Effective mass along ∇x from the ground state's density, in a tetragonal lattice with space group P4/mcc

In the infinite continuum, H = −∇² + (∇²√ρ)/√ρ has ground state √ρ, where

ρ = 1 − 0.2 C₁ + 0.5 C₂
C₁ = cos x + cos y
C₂ = sin 2x sin y cos z − sin x sin 2y cos z

The coordinates are the phases of the reciprocal basis vectors, in which ∇² = ∂x² + ∂y² + 0.25∂z². For small k along ∇x the lowest band is φ|k|². Bound φ = m/m*, which is also a mean-field condensate's superfluid fraction at this density.

Bounds and percentage ranges are rounded outwards (lower limits down, upper ones up). Percentages come from the printed numbers.

For periodic u, the state √ρ exp(iκ(x + u)) has energy κ²J, where J = ⟨ρ|∇(x + u)|²⟩ is a mean over the cell. The best u is exact to order κ², so φ = min J. Subdividing the cell proves 0.21 ≤ ρ ≤ 1.79, so φ ≥ 0.21. By Cauchy–Schwarz, any conserved current also gives a lower bound. A uniform one gives φ ≥ 1/⟨1/ρ⟩ ≥ 0.87, and straight streamlines (Leggett) the mean of each line's harmonic mean, φ ≥ 0.90. At fixed x, ρ averages to 1 − 0.2 cos x, so the best u(x) gives the harmonic mean of that, φ ≤ 0.980.

Any u has a residual r = ∇·ρ∇(x + u), and correcting it would lower J by exactly ⟨r (−∇·ρ∇)⁻¹ r⟩. Replacing ρ there by its extremes puts the minimum between J − R/0.21 and J − R/1.79, where R = ⟨r (−∇²)⁻¹ r⟩. These 24 waves are needed, with −∇²f = tf:

wave | t | mean square
f₁ = sin x | 1 | 1/2
f₂ = cos 2x sin y cos z | 5.25 | 1/8
f₃ = cos x sin 2y cos z | 5.25 | 1/8
f₄ = sin x cos y | 2 | 1/4
f₅ = cos x sin y cos z | 2.25 | 1/8
f₆ = sin x cos y cos 2z | 3 | 1/8
f₇ = sin 2x | 4 | 1/2
f₈ = sin 2y cos z | 4.25 | 1/4
f₉ = sin 2x cos 2z | 5 | 1/4
f₁₀ = cos 2x sin 2y cos z | 8.25 | 1/8
f₁₁ = sin 3x cos y | 10 | 1/4
f₁₂ = sin x cos 3y | 10 | 1/4
f₁₃ = cos 3x sin y cos z | 10.25 | 1/8
f₁₄ = cos x sin 3y cos z | 10.25 | 1/8
f₁₅ = sin 3x cos y cos 2z | 11 | 1/8
f₁₆ = sin x cos 3y cos 2z | 11 | 1/8
f₁₇ = sin 4x | 16 | 1/2
f₁₈ = sin 4x cos 2z | 17 | 1/4
f₁₉ = sin 3x cos 3y | 18 | 1/4
f₂₀ = sin 3x cos 3y cos 2z | 19 | 1/8
f₂₁ = sin 4x cos 2y | 20 | 1/4
f₂₂ = sin 2x cos 4y | 20 | 1/4
f₂₃ = sin 4x cos 2y cos 2z | 21 | 1/8
f₂₄ = sin 2x cos 4y cos 2z | 21 | 1/8

∇x·∇C₁ = −f₁ and ∇x·∇C₂ = 2 f₂ − f₃. So u = 0 has r = 0.2 f₁ + f₂ − 0.5 f₃ and R = 0.2²×(1/2)/1 + 1²×(1/8)/5.25 + 0.5²×(1/8)/5.25 ≈ 0.04976, giving 0.763 ≤ φ ≤ 0.973, which gains nothing from below. Next vary u in f₁, f₂ and f₃.

−∇·(C₁∇f₁) = f₄ + f₇
−∇·(C₂∇f₁) = −(1/2) f₅ + f₁₀ − (3/2) f₁₃
−∇·(C₁∇f₂) = (13/8) f₅ + (25/8) f₁₀ + (29/8) f₁₃
−∇·(C₂∇f₂) = (1/8) f₄ + (3/16) f₆ − (5/8) f₁₁ − (5/8) f₁₂ − (11/16) f₁₅ − (11/16) f₁₆ + f₁₇ + (17/16) f₁₈ + (9/8) f₁₉ + (19/16) f₂₀ − (5/4) f₂₁ − (21/16) f₂₃
−∇·(C₁∇f₃) = (13/8) f₅ + (17/8) f₈ + (25/8) f₁₀ + (29/8) f₁₄
−∇·(C₂∇f₃) = (1/8) f₄ + (3/16) f₆ − (1/4) f₇ − (5/16) f₉ + (5/8) f₁₁ − (5/8) f₁₂ + (11/16) f₁₅ − (11/16) f₁₆ − (9/8) f₁₉ − (19/16) f₂₀ + (5/4) f₂₂ + (21/16) f₂₄

With coefficients c₁, c₂ and c₃, J = 1 − 0.2 c₁ − 0.25 c₂ + 0.125 c₃ + 0.5 c₁² + 0.65625 c₂² + 0.65625 c₃². Near its minimum, u = 0.2 f₁ + 0.19 f₂ − 0.1 f₃ has J ≈ 0.9503 and
r = 0.0025 f₂ + 0.025 f₃ + 0.034375 f₄ + 0.07925 f₅ − 0.0084375 f₆ + 0.0275 f₇ − 0.0425 f₈ − 0.015625 f₉ − 0.04375 f₁₀ + 0.090625 f₁₁ + 0.028125 f₁₂ + 0.28775 f₁₃ − 0.0725 f₁₄ + 0.0996875 f₁₅ + 0.0309375 f₁₆ − 0.095 f₁₇ − 0.1009375 f₁₈ − 0.163125 f₁₉ − 0.1721875 f₂₀ + 0.11875 f₂₁ + 0.0625 f₂₂ + 0.1246875 f₂₃ + 0.065625 f₂₄.
Then R ≈ 0.003519 (its largest parts being 29% from f₁₃, 11% from f₁₉ and 9.9% from f₅), so 0.933 ≤ φ ≤ 0.949. The best u has the symmetry of ∇x·∇ρ, and all such waves up to a cutoff give:

symmetrized waves in u | J ≤ | φ ≥ | φ ≤ | width/(1 − φ) | time
16 with t ≤ 5.25 | 0.950 | 0.936 | 0.948 | 22% | 2 ms
36 with t ≤ 10 | 0.950 | 0.936 | 0.948 | 22% | 1 ms
83 with t ≤ 17.25 | 0.9475 | 0.9422 | 0.9469 | 8.7% | 3 ms
187 with t ≤ 30 | 0.94619 | 0.94559 | 0.94612 | 0.98% | 16 ms
417 with t ≤ 52.25 | 0.946045 | 0.945936 | 0.946032 | 0.18% | 0.1 s

So 1.05704 ≤ m*/m ≤ 1.05716. Second order in ρ − 1 gives 1 − 0.04976, which is provably too high, by 7.7% to 8.0% of 1 − φ. Along ∇z, φ lies in [0.9968, 0.9969], so that direction is lighter.

Changing the modulation gives:

ρ | second order | certified φ
1 − 0.1 C₁ + 0.25 C₂ | 0.9876 | [0.9873, 0.9874]
1 + 0.5 C₂ | 0.9702 | [0.9681, 0.9682]
1 − 0.2 C₁ | 0.9800 | [0.9795, 0.9796]